A rational local energy for a three-term power-law potential in three dimensions

(a) A particle in three dimensions has H = −∇² + V with V = r³/2 + r/4 − 16/r (ħ²/2m = 1). E₀ is its lowest energy. Bound E₀ by Barta's inequality, with a polynomial factor in the positive function, and by a trial state.
(b) As in (a), with V = 2r³ + r/4 − 16/r.
(c) As in (a), with V = 9r³ + r/4 − 16/r.

Bounds are rounded outwards (lower ones down, upper ones up). Gaps and percentages come from the rounded numbers as printed.

(a) The ground state has no node, so work among radial states. Here ∇²ψ = ψ″ + 2ψ′/r, with weight r².

If ψ > 0 and U = Hψ/ψ, the energy of any gψ is ∫ψ²(g′² + Ug²) with the same weight, so E₀ ≥ inf U.

Take ψ = (1 + 2r/15)φ with φ = e^(−122r/15). Then
  ψ′/φ = −244r/225 − 8
  ∇²ψ/φ = 29768r/3375 + 4636/75 − 16/r
  U = (r⁴/15 + r³/2 + r²/30 − 115697r/13500 − 4796/75)/(1 + 2r/15)
  (2r + 15)(U + 7994/125) = r⁴ + 15r³/2 + r²/2 − 2917r/4500 + 2/25 = (r − 1/6)²(r² + 47r/6 + 72/25) + 61r²/300 + 2543r/27000 ≥ 0
so E₀ ≥ −7994/125 = −63.952.

Upper bound. The mean energy of any trial state is at least E₀. The state ψ = e^(−ar) has ⟨rⁿ⁺¹⟩/⟨rⁿ⟩ = (n + 3)/(2a), and kinetic energy a². So ⟨H⟩ = a² + 15/(4a³) + 3/(8a) − 16a, which has a minimum near a = 8.00, and a = 8 gives E₀ ≤ 64 + 15/2048 + 3/64 − 128 < −63.9458.

So −63.9520 ≤ E₀ ≤ −63.9458, a gap of 0.0097% of the kinetic energy (64.1). Numerically (uncertified) E₀ ≈ −63.94583. On the same scale the lower bound misses it by 0.0096%, and the upper by under 0.0001%.

(b) Take ψ = (1 + 3r/20)φ with φ = e^(−163r/20). Then
  ψ′/φ = −489r/400 − 8
  ∇²ψ/φ = 79707r/8000 + 24613/400 − 16/r
  U = (3r⁴/10 + 2r³ + 3r²/80 − 77707r/8000 − 25573/400)/(1 + 3r/20)
  (3r + 20)(U + 12789/200) = 6r⁴ + 40r³ + 3r²/4 − 973r/400 + 1/4 = r(r − 1/6)²(6r + 42) + (175/12)(r − 1/8)² + 7r/150 + 17/768 ≥ 0
so E₀ ≥ −12789/200 = −63.945.

Upper bound. The state ψ = e^(−ar) has ⟨rⁿ⁺¹⟩/⟨rⁿ⟩ = (n + 3)/(2a), and kinetic energy a². So ⟨H⟩ = a² + 15/a³ + 3/(8a) − 16a, which has a minimum near a = 8.01, and a = 8 gives E₀ ≤ 64 + 15/512 + 3/64 − 128 = −32729/512 < −63.9238.

So −63.9450 ≤ E₀ ≤ −63.9238, a gap of 0.033% of the kinetic energy (64.1). Numerically (uncertified) E₀ ≈ −63.92397. On the same scale the lower bound misses it by 0.033%, and the upper by 0.00027%.

(c) Take ψ = φ = e^(−801r/100). Then
  ψ′/φ = −801/100
  ∇²ψ/φ = 641601/10000 − 801/(50r)
  U = 9r³ + r/4 − 641601/10000 + 1/(50r)
  r(U + 1919/30) = 9r⁴ + r²/4 − 5803r/30000 + 1/50 = (r − 3/20)²(9r² + 27r/10 + 343/400) + 23r/7500 + 113/160000 ≥ 0
so E₀ ≥ −1919/30 > −63.9667.

Take ψ = (1 + r/3)φ with φ = e^(−25r/3). Then
  ψ′/φ = −25r/9 − 8
  ∇²ψ/φ = 625r/27 + 175/3 − 16/r
  U = (3r⁴ + 9r³ + r²/12 − 2473r/108 − 191/3)/(1 + r/3)
  (r + 3)(U + 767/12) = 9r⁴ + 27r³ + r²/4 − 43r/9 + 3/4 = (r − 1/4)²(9r² + 63r/2 + 13219/1872) + (980/117)(r − 43/224)² ≥ 0
so E₀ ≥ −767/12 > −63.9167.

Upper bound. The state ψ = e^(−ar) has ⟨rⁿ⁺¹⟩/⟨rⁿ⟩ = (n + 3)/(2a), and kinetic energy a². So ⟨H⟩ = a² + 135/(2a³) + 3/(8a) − 16a, which has a minimum near a = 8.03, and a = 8 gives E₀ ≤ 64 + 135/1024 + 3/64 − 128 = −65353/1024 < −63.8212.

So −63.9167 ≤ E₀ ≤ −63.8212, a gap of 0.15% of the kinetic energy (64.4). Numerically (uncertified) E₀ ≈ −63.82307. On the same scale the lower bounds −63.9667 and −63.9167 miss it by 0.22% and 0.15%, and the upper by 0.0029%.